A two-dimensional donor in a disc with a harmonic potential and a Robin wall: Temple and Lehmann bounds

In effective atomic units, H = −½∇² − 1/r + 512r² acts in the 2D continuum region r < 0.25, with ∂ψ/∂r = −2ψ at r = 0.25. States go as e^(imφ). Enclose E, the lowest level with m = 0. Levels are counted within that sector.

Bounds, including intermediate ones, are rounded outwards (lower ones down, upper ones up). Gaps and percentages come from the printed numbers.

If E < ρ ≤ E₂, the second level, then (H − E)(H − ρ) ≥ 0. That gives Temple's E ≥ ⟨H⟩ − variance/(ρ − ⟨H⟩) whenever ⟨H⟩ < ρ. A polynomial with one node whose local energy Hψ/ψ is proved to exceed 121 shows that E₂ does too. Take ρ = 121.

Put r = 0.25x and write the radial function as f(x). On 0 < x < 1,
  Hf = [−8x f″ − 8f′ − (4 − 32x³)f]/x.
The measure is x dx, and f needs f′(1) = −½f(1). In two dimensions ⟨H²⟩ diverges without the cusp f′(0) = −½f(0), so that is imposed too. The first three basis functions are
  f₁ = 10 − 5x + x²,  Hf₁ = −12 − 4x + 320x² − 160x³ + 32x⁴
  f₂ = 7x² − 5x³,  Hf₂ = −224 + 332x + 20x² + 224x⁴ − 160x⁵
  f₃ = 9x³ − 7x⁴,  Hf₃ = −648x + 860x² + 28x³ + 288x⁵ − 224x⁶
i, j | ⟨fᵢ, fⱼ⟩ | ⟨fᵢ, Hfⱼ⟩ | ⟨Hfᵢ, Hfⱼ⟩
1, 1 | 313/12 | 32146/105 | 1781476/315
1, 2 | 215/42 | 26371/315 | 15386072/3465
2, 2 | 31/24 | 17732/315 | 3006692/495
1, 3 | 713/168 | 4780/63 | 1562852/315
2, 3 | 41/36 | 26503/462 | 45011576/6435
3, 3 | 41/40 | 215723/3465 | 20197706/2145

Alone, f₁ has ⟨H⟩ = 128584/10955 ≈ 11.737 and variance 79.055. Subtracting 79.055/109.26 ≈ 0.724 gives E ≥ 11.013.
The 2×2 secular equation ε² − 134.462ε + 1365.87 ≈ 0 has roots 11.070 and 123.40 (rounded up), so E ≤ 11.070. Lehmann's vector, which maximizes the Temple bound, is near
  f = 14f₁ − 9f₂ = 140 − 70x − 49x² + 45x³,
  Hf = 1848 − 3044x + 4300x² − 2240x³ − 1568x⁴ + 1440x⁵,
with ⟨H⟩ ≈ 11.069311 and variance 0.08205. Subtracting 0.08205/109.9 ≈ 0.000747 gives E ≥ 11.068564.
The 3×3 secular equation ε³ − 537.624ε² + 55081.1ε − 545188 ≈ 0 has roots 11.070, 121.64 and 404.92 (rounded up), so E ≤ 11.070. Lehmann's vector is near
  f = 13f₁ − 6f₂ − f₃ = 130 − 65x − 29x² + 21x³ + 7x⁴,
  Hf = 1188 − 1396x + 3180x² − 2108x³ − 928x⁴ + 672x⁵ + 224x⁶,
with ⟨H⟩ ≈ 11.08998 and variance 2.307. Subtracting 2.307/109.9 ≈ 0.02099 gives E ≥ 11.0689.

More polynomials close the gap, which is given relative to Δ = E₂ − E ≈ 110:
functions | Ritz upper | Temple with Ritz's vector | Lehmann lower | gap/Δ | seconds
1 | 11.74 | 11.01 | 11.01 | 0.0066 | 0.001
2 | 11.06931 | 11.06856 | 11.06857 | 6.7e-6 | 0.003
3 | 11.06926 | 11.06866 | 11.06899 | 2.5e-6 | 0.003
4 | 11.069184 | 11.069089 | 11.069108 | 6.9e-7 | 0.004
6 | 11.0691777879 | 11.0691777834 | 11.0691777840 | 3.5e-11 | 0.009

At ρ = 121, raising the lower bound from 11.06899 to 11.0691777840 closes 70% of the 3-function gap.

The sector's lowest level of H + g/r is concave in g, with slope ⟨1/r⟩. Local-energy bounds put it above 21.1 at g = 1, above −0.4 at g = −1 and below 11.1 at g = 0. The two chords give 10.0 ≤ ⟨1/r⟩ ≤ 11.5.